E⊗e Jahn–Teller model with spin–orbit splitting: bounds on ⟨b†b⟩

A doublet (σz = ±1, σ₊ = σ₋† = |↑⟩⟨↓|) couples to the two circular components a and b of an untruncated vibration. In units of a's quantum,
H = a†a + b†b + 0.1σz + 0.6(aσ₊ + a†σ₋) + 0.6(b†σ₊ + bσ₋).
Enclose ⟨b†b⟩ in the lowest of the states that H connects to |0,0,↓⟩ (no quanta in a, none in b).

Bounds are rounded outwards (lower ones down, upper ones up), and pivots are rounded down. Widths come from the printed numbers.

aσ₊ annihilates |0,0,↓⟩, and b†σ₊ and a†σ₋ alternately generate |0,0,↓⟩, |0,1,↑⟩, |1,1,↓⟩, |1,2,↑⟩, |2,2,↓⟩, …. In this chain d(n) = ⟨n|H|n⟩ and β(n) = ⟨n−1|H|n⟩², counting sites from 0.
|j,j,↓⟩: d(2j) = j + j − 0.1 = 2j − 0.1, β(2j) = 0.36j.
|j,j+1,↑⟩: d(2j+1) = j + (j+1) + 0.1 = 2j + 1.1, β(2j+1) = 0.36(j+1).
Thus d = −0.1, 1.1, 1.9, 3.1, 3.9, 5.1, 5.9, 7.1, … and β = 0, 0.36, 0.36, 0.72, 0.72, 1.08, 1.08, 1.44, ….

The lowest state is a trial state for H + εb†b, whose lowest level therefore obeys E(ε) ≤ E(0) + ε⟨b†b⟩. So E(0) is needed from above, and E(±ε) from below. The state ψ = (100, −46, 13, −3) has Σψ² = 12294 and Σdψ² = −1000 + 2327.6 + 321.1 + 27.9 = 1676.6, and the links subtract 2(4600√0.36 + 598√0.36 + 39√0.72) ≥ 6303.7, so ⟨H⟩ ≤ (1676.6 − 6303.7)/12294 ≤ −0.3763. Its own value of b†b, (2116 + 169 + 18)/12294 ≈ 0.187, is no bound.

For ε = 0.05, d(2j) = 2.05j − 0.1 and d(2j+1) = 2.05j + 1.15. For any weight q > 0, a link can lower the energy by at most qψ(n)² + (β/q)ψ(n−1)², by a completed square. So H ≥ diag R, with R(n) = d(n) − q(n) − β(n+1)/q(n+1) and q(0) = 0. The weights q(2j) = 1.6j and q(2j+1) = 1.6(j+1) give
R(2j) = 2.05j − 0.1 − 1.6j − 0.225 = 0.45j − 0.325,
R(2j+1) = 2.05j + 1.15 − 1.6(j+1) − 0.225 = 0.45j − 0.675.
Beyond site 3, R(n) ≥ R(5) = 0.225 ≥ x = −0.3676, so there the pivots of H − x, eliminated inwards by p(n) = d(n) − x − β(n+1)/p(n+1), are at least q(n). From q(4) = 3.2, rounding down:
p(3): 3.5676 − 0.72/3.2 → 3.3426
p(2): 2.3176 − 0.72/3.3426 → 2.1021
p(1): 1.5176 − 0.36/2.1021 → 1.3463
p(0): 0.2676 − 0.36/1.3463 → 0.0002
All are positive, so E(0.05) ≥ −0.3676.

For ε = −0.05, d(2j) = 1.95j − 0.1 and d(2j+1) = 1.95j + 1.05. The same q gives R(2j) = 0.35j − 0.325 and R(2j+1) = 0.35j − 0.775. Beyond site 3, R(n) ≥ R(5) = −0.075 ≥ x = −0.3865, and from q(4) = 3.2:
p(3): 3.3865 − 0.72/3.2 → 3.1615
p(2): 2.2365 − 0.72/3.1615 → 2.0087
p(1): 1.4365 − 0.36/2.0087 → 1.2572
p(0): 0.2865 − 0.36/1.2572 → 0.0001
So E(−0.05) ≥ −0.3865.

Hence ⟨b†b⟩ ≥ (−0.3676 + 0.3763)/0.05 = 0.174 and ⟨b†b⟩ ≤ (−0.3763 + 0.3865)/0.05 = 0.204. With more digits in the energies, and ⟨b†b⟩ ≈ 0.189 as the scale:
last site kept | ε | lower | upper | width/⟨b†b⟩
1 | ±0.1 | −0.20 | 1.77 | 10
1 | ±0.01 | −3.53 | 3.90 | 39
1 | ±0.001 | −36.9 | 37.3 | 393
3 | ±0.1 | 0.176 | 0.204 | 0.15
3 | ±0.01 | 0.167 | 0.212 | 0.24
3 | ±0.001 | −0.03 | 0.40 | 2.3
7 | ±0.1 | 0.178 | 0.201 | 0.12
7 | ±0.01 | 0.1880 | 0.1904 | 0.013
7 | ±0.001 | 0.18906 | 0.18929 | 0.0012

The curvature −E″(0) ≈ 0.22 adds about 0.22|ε| to the width at small ε, while errors in the energies are divided by |ε|. From the row with last site 7 and ε = ±0.001, 0.18906 ≤ ⟨b†b⟩ ≤ 0.18929.